Sturmian bounds for LiHeH₂⁶⁺ as an uneven chain

Nuclei 1–4, of charges 1, 2, 1, 3, are fixed on the z axis at 0, 1.2, 1.8 and 3. An electron in ℝ³, at distances r₁, …, r₄ from them, has H = −½Δ − 1/r₁ − 2/r₂ − 1/r₃ − 3/r₄ in atomic units. We enclose its ground energy E.

Bounds are rounded outwards (lower ones down, upper ones up), and the ratios Mv/v up for E's lower bound and down for its upper one. Gaps and percentages of −E come from the printed bounds.

The point group is C∞v, and no two sites are equivalent. The table gives the distances Rᵢⱼ, the potential of the other charges Zⱼ, and ⟨H⟩ (rounded up) in each nucleus's own 1s orbital. Distances, overlaps and matrices are shown rounded, but used unrounded.
site | to 1 | to 2 | to 3 | to 4 | Σ Zⱼ/Rᵢⱼ | 1s energy
1 | 0 | 1.2 | 1.8 | 3 | 3.22 | −3.33
2 | 1.2 | 0 | 0.6 | 1.8 | 4.17 | −5.80
3 | 1.8 | 0.6 | 0 | 1.2 | 6.39 | −4.74
4 | 3 | 1.8 | 1.2 | 0 | 2.28 | −6.77
Site 4 gives E ≤ −6.77, and merging all 7 units of charge gives E ≥ −24.5.

In the inner product of −½Δ + k²/2, k/rᵢ = Σₙ Pᵢₙ/n, where Pᵢₙ projects on the n² Sturmians of shell n about site i (hydrogen orbitals, all with exponent k). So H ≥ −k²/2 exactly when K = Σ ZᵢPᵢₙ/n is at most k (Birman–Schwinger). Past shell N, replacing 1/n by 1/(N+1) raises K and gives a lower bound on E, while replacing it by 0 gives an upper bound. As Σₙ Pᵢₙ = 1, either leaves a finite matrix.

For N = 1, K ≤ 3.5 + ½Σ ZᵢPᵢ₁, and that sum's nonzero eigenvalues are those of Mᵢⱼ = S(Rᵢⱼ)Zⱼ, with the overlap S(R) = (1+kR)e^(−kR). For a positive v, the top one lies between the least and greatest (Mv)ᵢ/vᵢ (Collatz–Wielandt). At k = 5.1, S(0.6) = 0.190, S(1.2) = 0.016, S(1.8) = 0.0010 and the rest are under 0.0005. Here are M and a v:
M | 1 | 2 | 3 | 4 | v | Mv/v
1 | 1 | 0.031 | 0.001 | <0.001 | 1 | 1.033
2 | 0.016 | 2 | 0.190 | 0.003 | 1 | 2.210
3 | 0.001 | 0.381 | 1 | 0.047 | 1 | 1.429
4 | <0.001 | 0.002 | 0.016 | 3 | 1 | 3.018
So K ≤ 3.5 + 3.018/2 ≤ 5.1, and E ≥ −13.005.
For the upper bound, K ≥ Σ ZᵢPᵢ₁. At k = 3, S(0.6) = 0.463, S(1.2) = 0.126, S(1.8) = 0.029 and S(3) = 0.0012. Here are M and a v:
M | 1 | 2 | 3 | 4 | v | Mv/v
1 | 1 | 0.251 | 0.029 | 0.004 | 0 | –
2 | 0.126 | 2 | 0.463 | 0.087 | 1 | 3.069
3 | 0.029 | 0.926 | 1 | 0.377 | 1 | 4.565
4 | 0.001 | 0.058 | 0.126 | 3 | 7 | 3.026
So K reaches 3.026 ≥ 3, and E ≤ −4.5.

More shells, with k tuned, give these bounds in interval arithmetic. Only functions invariant under C∞v are needed, as the ground state is positive.
N | functions | tail 7/(N+1) | lower | upper | gap/(−E) | time
1 | 4 | 7/2 | −12.6 | −4.6 | 116% | 20 ms
2 | 12 | 7/3 | −9.42 | −5.05 | 64% | 10 ms
3 | 24 | 7/4 | −8.15 | −5.74 | 35% | 20 ms
4 | 40 | 7/5 | −7.58 | −6.15 | 21% | 20 ms
6 | 84 | 1 | −7.15 | −6.55 | 8.7% | 20 ms
8 | 144 | 7/9 | −7.02 | −6.72 | 4.4% | 30 ms
12 | 312 | 7/13 | −6.95 | −6.83 | 1.7% | 70 ms
16 | 544 | 7/17 | −6.921 | −6.868 | 0.77% | 0.2 s
20 | 840 | 1/3 | −6.912 | −6.881 | 0.45% | 0.6 s
From N = 12 to 20 the gap falls like N^−2.6. The upper bound passes site 4's −6.77 by N = 12. An uncertified Ritz calculation in 226 Gaussians gives −6.900.

A cut only misprices the weight beyond it. Here, uncertified, are the N = 20 trial state's weights ⟨Pᵢₙ⟩ in percent, the Gaussians' ⟨1/rᵢ⟩ = −∂E/∂Zᵢ, and the same derivative of the N = 2 lower bound.
site | n=1 | 2 | 3 | 4 | 5 | 6 | 7 | 8 | 9 | n>9 | ⟨1/rᵢ⟩ | at N=2
1 | <0.1 | 0.4 | 2.0 | 5.0 | 8.4 | 12.5 | 15.5 | 11.9 | 7.5 | 36.8 | 0.375 | 1.43
2 | 5.1 | 6.0 | 11.4 | 19.4 | 19.2 | 9.7 | 6.8 | 4.3 | 3.3 | 14.8 | 0.722 | 1.43
3 | 10.2 | 15.5 | 28.7 | 17.8 | 8.4 | 5.2 | 2.9 | 2.1 | 1.7 | 7.5 | 1.04 | 1.46
4 | 85.3 | 7.6 | 2.8 | 2.1 | 1.1 | 0.4 | 0.2 | 0.1 | 0.1 | 0.3 | 2.68 | 4.29
So ⟨−½Δ⟩ ≈ −6.900 + 0.375 + 2×0.722 + 1.04 + 3×2.68 ≈ 4.0. Cutting only some sites from 20 shells to 2 drops the lower bound from −6.912 to −7.940 for {2} (15% of −E), −7.589 for {1} (9.8%), −7.172 for {4} (3.8%) and −7.161 for {3} (3.6%).

Multiplying every length by t, at N = 20, with the nuclear repulsion U ≥ 12.38/t:
t | E | gap/(−E) | E + U at least
0.25 | [−14.0228, −14.0201] | 0.019% | 35.4
0.5 | [−9.8958, −9.8901] | 0.058% | 14.8
0.75 | [−7.932, −7.918] | 0.18% | 8.57
1 | [−6.912, −6.881] | 0.45% | 5.46
1.25 | [−6.381, −6.328] | 0.84% | 3.52
1.5 | [−6.063, −5.988] | 1.3% | 2.19
2 | [−5.70, −5.57] | 2.3% | 0.490
E rises with t (Lieb–Simon), so each row's lower bound holds out to the next, starting from −24.5 at t = 0. That keeps E + U above Li²⁺'s −4.5 for all t ≤ 2.